A moment bootstrap for the Hubbard model on the square lattice at n = 1

Spin-½ electrons move on an infinite two-dimensional lattice. The bond vectors, in the lattice basis, are (1,0), (0,1). Each site has four bonds.

  H = −Σ_bonds t T_ij + Σ_sites (U/2) q_i²,

with T_ij = Σ_σ (c†_iσ c_jσ + h.c.) and q_i = n_i − 1. Here t = 1 and U = 12. There is n = 1 electron per site, and e is the ground-state energy per site. Which families of operators raise the lower bound on e most?

Bounds on e are rounded outwards (lower ones down, upper ones up), and a tiny safety margin can shift even round values. Gaps and percentages come from the rounded bounds.

For any operators O_a, the matrix ⟨O_a† O_b⟩ is positive semidefinite. The expectation values (moments) of a ground state averaged over the symmetries of H, particle–hole included, obey this. So the least energy of all symmetric moments that do, and that have the given density, is a lower bound, which a sum of squares certifies. Sites are named by position, so 10 is the site at (1,0). The equation of motion
  [c↑(11), H] = −[c↑(01) + c↑(10) + c↑(12) + c↑(21)] + 12(n↓(11) − ½) c↑(11)
suggests which O to try.

Positive density matrices on single bonds, kept throughout, give e ≥ −2.0001. At that optimum the amplitudes g = ⟨c†_i↑ c_j↑⟩ around a site have Σg² = 4 × 0.400² ≈ 0.640, above Pauli's limit ⟨n↑⟩(1 − ⟨n↑⟩) = 0.500 × 0.500 ≈ 0.250. Operators are taken from windows: those of radius 0 to 2, counted in bonds, around the sites 00 01 02 10 11 hold 5, 14 and 27 sites. Taking as O every c_i and c†_i in the largest window gives −1.4202. That optimum has Σg² = 4 × 0.2134² ≈ 0.182. The site is empty, spin up, spin down or doubly occupied with probabilities 0.024, 0.476, 0.476 and 0.024, for which Cauchy–Schwarz allows 0.476(√0.024 + √0.024)² ≈ 0.046, so no state has these moments. Adding b_iσ = (2n_i,−σ − 1)c_iσ gives −0.5588. With windows of radius 0, 1 and 2 this bound is −0.7670, −0.5635 and −0.5588.

Upper bounds come from trial states. Uncorrelated sites, filled at random so as to minimize just the on-site terms, have energy 0. A Hartree–Fock state in a doubled cell (local spins up to 0.47, hardly any net spin) gives e ≤ −0.3224. Separate strips holding 7/8 of the bonds, in matrix-product states of bond dimension 120, give e ≤ −0.3293. A gap is the distance from a lower bound to −0.3293, relative to the energy 0.3293 gained over the uncorrelated sites.

Each round now tries every remaining family and keeps the best. One-site operators fill the window of radius 2, and the others that of radius 1, which has 19 bonds. Here a pair i, j is a bond; a triple i, j, k is any three connected sites; l is two bonds from i; S is the spin. Adjoints and all spin components are included. The 4-site ρ is the density matrix of the sites 00 01 10 11. Trials above a size limit were skipped. Each entry is the rise of the rounded lower bound, in percent of the distance 0.2295 from −0.5588 to the upper bound, and 0 stands for anything under 0.05.
family | new moments at first | round 1 | round 2 | round 3 | round 4
{n_i, n_i², S_i, c†_i c_j} | 139 | 0 | 0 | 0 | 0
{c_i c_i, c_i c_j} | 53 | 0 | 0 | 0 | 0
q_i c_j | 67 | 10.6 | 0.3 | 0.2 | 0.2
S_i c_j | 92 | 53.0 | kept | kept | kept
c†_i c_j c_j | 67 | 1.4 | 0.1 | 0.1 | 0
S_i S_j | 51 | 0 | 0 | 0 | 0
S_i b_j | 92 | 33.1 | 9.2 | kept | kept
q_i q_j c_k | 518 | 0 | 0 | 0 | not tried
S_i c_l | 221 | 16.3 | 8.1 | 8.1 | kept
4-site ρ | 96 | 0 | 1.8 | 2.5 | 0
Once S_i c_j is in, the gain from 4-site ρ grows from 0% to 1.8%. Most of what S_i b_j offered in round 1 is also supplied by S_i c_j. Most of what q_i c_j offered in round 1 is also supplied by S_i c_j.

In the ladder each row adds to those above it. The last columns are some uncertified means at one optimum. Sums and limits use their unrounded values.
added | moments | largest matrix | seconds for this solve alone | lower bound | gap | q_i² | T_ij | S_i·S_j | Σg² | its Cauchy–Schwarz limit
bonds only | 7 | 4 | <0.1 | −2.0001 | 507% | 0.200 | 1.600 | −0.600 | 0.640 | 0.160
c_i | 15 | 27 | <0.1 | −1.4202 | 331% | 0.048 | 0.854 | −0.714 | 0.182 | 0.046
b_i | 32 | 54 | <0.1 | −0.5588 | 70% | 0.069 | 0.485 | −0.472 | 0.059 | 0.064
S_i c_j | 124 | 92 | 0.1 | −0.4371 | 33% | 0.067 | 0.418 | −0.330 | 0.044 | 0.062
S_i b_j | 287 | 130 | 0.6 | −0.4161 | 26% | 0.064 | 0.401 | −0.350 | 0.040 | 0.060
S_i c_l | 739 | 186 | 3 | −0.3976 | 21% | 0.062 | 0.386 | −0.324 | 0.037 | 0.058
q_i c_j | 941 | 224 | 5 | −0.3972 | 21% | 0.062 | 0.385 | −0.324 | 0.037 | 0.058
A spin with four neighbours has Σ_j S_i·S_j ≥ −1.5. In the row 'b_i', a site holds a spin with probability 0.931, which allows −1.397, yet the sum is −1.890. The later rows respect this to 0.01.

From the bound −0.3972 after round 4, leaving out b_i costs 0.1908; c_i costs 0.1750; S_i b_j costs 0.0208; S_i c_l costs 0.0185; S_i c_j costs 0.0181; q_i c_j costs 0.0004.

The gap 0.0679 of the best bound splits among the terms of H by the difference of their uncertified means:
term | coefficient per site | mean in the bound | in the best trial state | part of the gap
q_i² | 6 | 0.062 | 0.049 | −0.078
T_ij | −2 | 0.385 | 0.312 | 0.146

Result: −0.3972 ≤ e ≤ −0.3293, a gap of 21%. The best mean-field energy found, −0.3224, is too high by 0.0069 to 0.0748.